Proving Temple's hypothesis for ¹A′, ³A′ and ³A″ in LiH₂³⁺ (isosceles triangle with apex angle 90°, R = 2.5 bohr)

Two electrons move in the continuum around fixed nuclei: Li and H(2) are each a distance R from H(1), at an angle of 90°, where R = 2.5. In atomic units Ĥ = h₁ + h₂ + 1/r₁₂, with h = −∇²/2 − 3/r_Li − 1/r_H(1) − 1/r_H(2). Energies omit the nuclear repulsion, 1/2.5 + 3/2.5 + 3/3.5355 ≈ 2.449. The point group is Cs, with Li at (1.12, 0, 0), H(1) at (−1.12, −1.12, 0) and H(2) at (−2.24, 1.12, 0). In each of the sectors ¹A′ (totally symmetric), ³A′ and ³A″ (transforming like z), the levels are E₀ ≤ E₁ ≤ …, with each multiplet counted once. How much repulsion must a bound on E₁ keep for Temple's inequality to bound E₀?

Bounds are rounded outwards (lower ones and ρ down, upper ones up). Gaps and widths come from the printed numbers, and the gaps are rounded up.

For a normalized ψ of K symmetrized correlated Gaussians, λ = ⟨Ĥ⟩ is an upper bound and r = (Ĥ − λ)ψ is the residual. If λ < ρ ≤ E₁, then (Ĥ − E₀)(Ĥ − ρ) ≥ 0, which gives Temple's E₀ ≥ λ − ‖r‖²/(ρ − λ). Even with half its kinetic energy, h is certified to stay above −10.9. So with T the electrons' kinetic energy and any s > 0, Ĥ + c ≥ (T + s)/2 for c = 21.8 + s/2. Dividing the product by Ĥ + c discounts the residual's short wavelengths, and gives the weighted bound E₀ ≥ λ − μ(ρ + c)/(ρ − λ) for a certified μ ≥ 2⟨r|(T + s)⁻¹|r⟩. Both norms are rounded up far enough to cover the rounding of λ.

The states of h below −0.74 are counted by the eigenvalues above 1 of its Birman–Schwinger kernel. Expanding that in 1950 Sturmians, with a bound on the rest, shows that eigenvalue number 22 is at most 0.973, so there are only 21: 15×a′ + 6×a″. Gaussian orbitals |i⟩ approximate those, and 7×a′ + 2×a″ more, marked °, allow for correlation. Bounds on their residuals prove h ≥ Σ eᵢ|i⟩⟨i| − 0.74(1 − P), where P projects on all 30. These are the main ones used below, with their radius about the centre of charge, their mean inverse distance from each kind of centre (which shows where they sit) and their e:

orbital | √⟨r²⟩ | ⟨1/r_Li⟩ | ⟨1/r_H(1)⟩ | ⟨1/r_H(2)⟩ | e
1a′ | 1.25 | 3.00 | 0.40 | 0.28 | −5.186
2a′ | 1.66 | 0.59 | 0.92 | 0.46 | −2.230
3a′ | 2.01 | 0.66 | 0.46 | 0.45 | −1.838
1a″ | 1.94 | 0.76 | 0.40 | 0.29 | −1.781
4a′ | 2.6 | 0.76 | 0.31 | 0.28 | −1.643
5a′ | 2.4 | 0.55 | 0.43 | 0.80 | −1.611
6a′ | 2.3 | 0.55 | 0.79 | 0.44 | −1.485
2a″ | 2.7 | 0.42 | 0.45 | 0.38 | −1.219
7a′ | 3.2 | 0.38 | 0.43 | 0.31 | −1.112
3a″ | 3.0 | 0.38 | 0.35 | 0.30 | −1.064
9a′ | 3.9 | 0.36 | 0.30 | 0.26 | −0.963
4a″ | 3.9 | 0.37 | 0.26 | 0.21 | −0.936
5a″ | 3.9 | 0.31 | 0.29 | 0.34 | −0.805
7a″° | 2.2 | 1.22 | 0.41 | 0.28 | −0.515

Without repulsion a configuration has its bare energy, the sum of its e. A state with an electron outside P is only known to lie above −5.186 − 0.74 = −5.926, a ceiling on every bound from these orbitals. Bazley's projection restores part of the repulsion: by Cauchy–Schwarz, 1/r₁₂ is at least the operator that is (Q r₁₂ Q)⁻¹ on a set Q of configurations and 0 elsewhere, so that replacement lowers every level. A bound is set either by an eigenvalue of the matrix inside Q or by something left outside. Q starts from the lowest two configurations. Each later step adds the lowest one outside if that holds the bound down, and otherwise the one that gains most at that step. The first few give a certificate: with their bare energies D on a diagonal and a rounded matrix M ≥ Q r₁₂ Q, completing squares in D + M⁻¹ − x leaves as many negative ones as there are eigenvalues below x. That is done with the exact M⁻¹ and shown rounded, without terms under 0.0005, and rounding M and x can leave it a little below the table's row for the same configurations. The conclusions use each table's last row, and not these short certificates. Each table also shows how far below λ the two bounds on E₀ fall with that ρ, rounded up.

¹A′ has 22·23/2 (a′⊗a′) + 8·9/2 (a″⊗a″) = 289 configurations. With K = 128 (16 s), λ = −8.6511733, ‖r‖² = 0.376, s = 5, c = 24.3 and μ = 1.65×10⁻⁶.

added to Q | its bare energy | ρ set by | ρ | ρ − λ | Temple gap | weighted gap
nothing |  | 1a′ 2a′ | −7.416 | 1.2351733 | 0.305 | 0.0000226
(1a′)² | −5.186 − 5.186 = −10.372 | 1a′ 2a′ | −7.416 | 1.2351733 | 0.305 | 0.0000226
1a′ 2a′ | −5.186 − 2.230 = −7.416 | 1a′ 3a′ | −7.024 | 1.6271733 | 0.232 | 0.0000176
1a′ 3a′ | −5.186 − 1.838 = −7.024 | Q's matrix | −6.956 | 1.6951733 | 0.222 | 0.0000169
1a′ 5a′ | −5.186 − 1.611 = −6.797 | Q's matrix | −6.949 | 1.7021733 | 0.221 | 0.0000169
1a′ 6a′ | −5.186 − 1.485 = −6.671 | Q's matrix | −6.944 | 1.7071733 | 0.221 | 0.0000168
1a′ 7a′ | −5.186 − 1.112 = −6.298 | Q's matrix | −6.942 | 1.7091733 | 0.220 | 0.0000168
all 289 |  | Q's matrix | −6.919 | 1.7321733 | 0.218 | 0.0000166

Dropping the repulsion already gives ρ > λ. For the first three, with x = −6.957:

rows of M | rows of M⁻¹, to four decimals | diagonal of D + M⁻¹ − x
0.731  −0.117  0.008 | 1.3797  0.0732  −0.0013 | −2.0353
−0.117  2.202  −0.114 | 0.0732  0.4594  0.0258 | 0.0004
0.008  −0.114  2.005 | −0.0013  0.0258  0.5002 | 0.4332

The quadratic form is about −2.035(v₁ − 0.036v₂ + 0.001v₃)² + 0.433(v₃ + 0.060v₂)² + 0.0015v₂². Outside Q nothing is below 1a′ 4a′ at −6.829, so E₁ ≥ −6.957, against the table's −6.956.

³A′ has 22·21/2 (a′⊗a′) + 8·7/2 (a″⊗a″) = 259 configurations. With K = 256 (47 s), λ = −6.934163, ‖r‖² = 0.313, s = 5, c = 24.3 and μ = 5.98×10⁻⁶.

added to Q | its bare energy | ρ set by | ρ | ρ − λ | Temple gap | weighted gap
nothing |  | 1a′ 3a′ | −7.024 | −0.089837 | no bound | no bound
1a′ 2a′ | −5.186 − 2.230 = −7.416 | Q's matrix | −6.970 | −0.035837 | no bound | no bound
1a′ 3a′ | −5.186 − 1.838 = −7.024 | 1a′ 4a′ | −6.829 | 0.105163 | 2.98 | 0.000994
1a′ 4a′ | −5.186 − 1.643 = −6.829 | 1a′ 5a′ | −6.797 | 0.137163 | 2.29 | 0.000764
1a′ 5a′ | −5.186 − 1.611 = −6.797 | 1a′ 6a′ | −6.671 | 0.263163 | 1.19 | 0.000401
1a′ 6a′ | −5.186 − 1.485 = −6.671 | Q's matrix | −6.576 | 0.358163 | 0.874 | 0.000296
1a′ 9a′ | −5.186 − 0.963 = −6.149 | Q's matrix | −6.572 | 0.362163 | 0.865 | 0.000293
all 259 |  | Q's matrix | −6.559 | 0.375163 | 0.835 | 0.000283

In this order it takes two configurations to lift ρ above λ. For the first three, with x = −6.544:

rows of M | rows of M⁻¹, to four decimals | diagonal of D + M⁻¹ − x
2.242  −0.109  −0.241 | 0.4528  0.0191  0.0544 | −0.4192
−0.109  2.075  0.179 | 0.0191  0.4866  −0.0425 | 0.0066
−0.241  0.179  1.942 | 0.0544  −0.0425  0.5256 | 0.2406

The quadratic form is about −0.419(v₁ − 0.046v₂ − 0.130v₃)² + 0.248(v₃ − 0.162v₂)² + 0.0010v₂². Outside Q nothing is below 1a′ 5a′ at −6.797, so E₁ ≥ −6.797.

³A″ has 22·8 (a′⊗a″) = 176 configurations. With K = 256 (69 s), λ = −6.356312, ‖r‖² = 0.469, s = 5, c = 24.3 and μ = 1.32×10⁻⁵.

added to Q | its bare energy | ρ set by | ρ | ρ − λ | Temple gap | weighted gap
nothing |  | 1a′ 2a″ | −6.405 | −0.048688 | no bound | no bound
1a′ 1a″ | −5.186 − 1.781 = −6.967 | Q's matrix | −6.402 | −0.045688 | no bound | no bound
1a′ 2a″ | −5.186 − 1.219 = −6.405 | 1a′ 3a″ | −6.250 | 0.106312 | 4.42 | 0.002242
1a′ 3a″ | −5.186 − 1.064 = −6.250 | 1a′ 4a″ | −6.122 | 0.234312 | 2.01 | 0.001025
1a′ 4a″ | −5.186 − 0.936 = −6.122 | Q's matrix | −6.050 | 0.306312 | 1.54 | 0.000787
1a′ 7a″° | −5.186 − 0.515 = −5.701 | Q's matrix | −6.041 | 0.315312 | 1.49 | 0.000765
1a′ 5a″ | −5.186 − 0.805 = −5.991 | Q's matrix | −6.039 | 0.317312 | 1.48 | 0.000760
all 176 |  | Q's matrix | −6.032 | 0.324312 | 1.45 | 0.000744

In this order it takes two configurations to lift ρ above λ. For the first three, with x = −6.051:

rows of M | rows of M⁻¹, to four decimals | diagonal of D + M⁻¹ − x
1.768  −0.389  0.012 | 0.5820  0.0745  0.0000 | −0.3340
−0.389  3.037  −0.093 | 0.0745  0.3391  0.0101 | −0.0149
0.012  −0.093  3.041 | 0.0000  0.0101  0.3291 | 0.1301

The quadratic form is about −0.334(v₁ − 0.223v₂)² + 0.130(v₃ + 0.077v₂)² + 0.0010v₂². Outside Q nothing is below 1a′ 4a″ at −6.122, so E₁ ≥ −6.122.

Below, E₀ is enclosed by λ and the smallest gap. Separate Ritz calculations bound E₁ from above. The width of E₀'s enclosure is given relative to the ionization energy (the ion's ground energy, from a separate trial function, less this level's upper bound: −5.184 + 8.651 = 3.467 for ¹A′, −5.184 + 6.934 = 1.750 for ³A′, −5.184 + 6.356 = 1.172 for ³A″).

sector | leading configurations of E₀ → E₁ (uncertified) | E₀ | width | E₁ | E₁ − E₀
¹A′ | (1a′)² (96%) → 1a′ 2a′ (89%) | [−8.6511899, −8.6511733] | 0.00048% | [−6.919, −6.903] | [1.732, 1.749]
³A′ | 1a′ 2a′ (94%) → 1a′ 3a′ (65%) | [−6.934446, −6.934163] | 0.016% | [−6.559, −6.547] | [0.375, 0.388]
³A″ | 1a′ 1a″ (87%) → 1a′ 2a″ (83%) | [−6.357056, −6.356312] | 0.063% | [−6.032, −6.004] | [0.324, 0.354]

The second Ritz value of ψ's Gaussians, −6.864 in ¹A′ and −6.544 in ³A′, is above E₁ and would be a false ρ. The lowest triplet is ³A′, as the same methods give ³A″ ≥ −6.357056.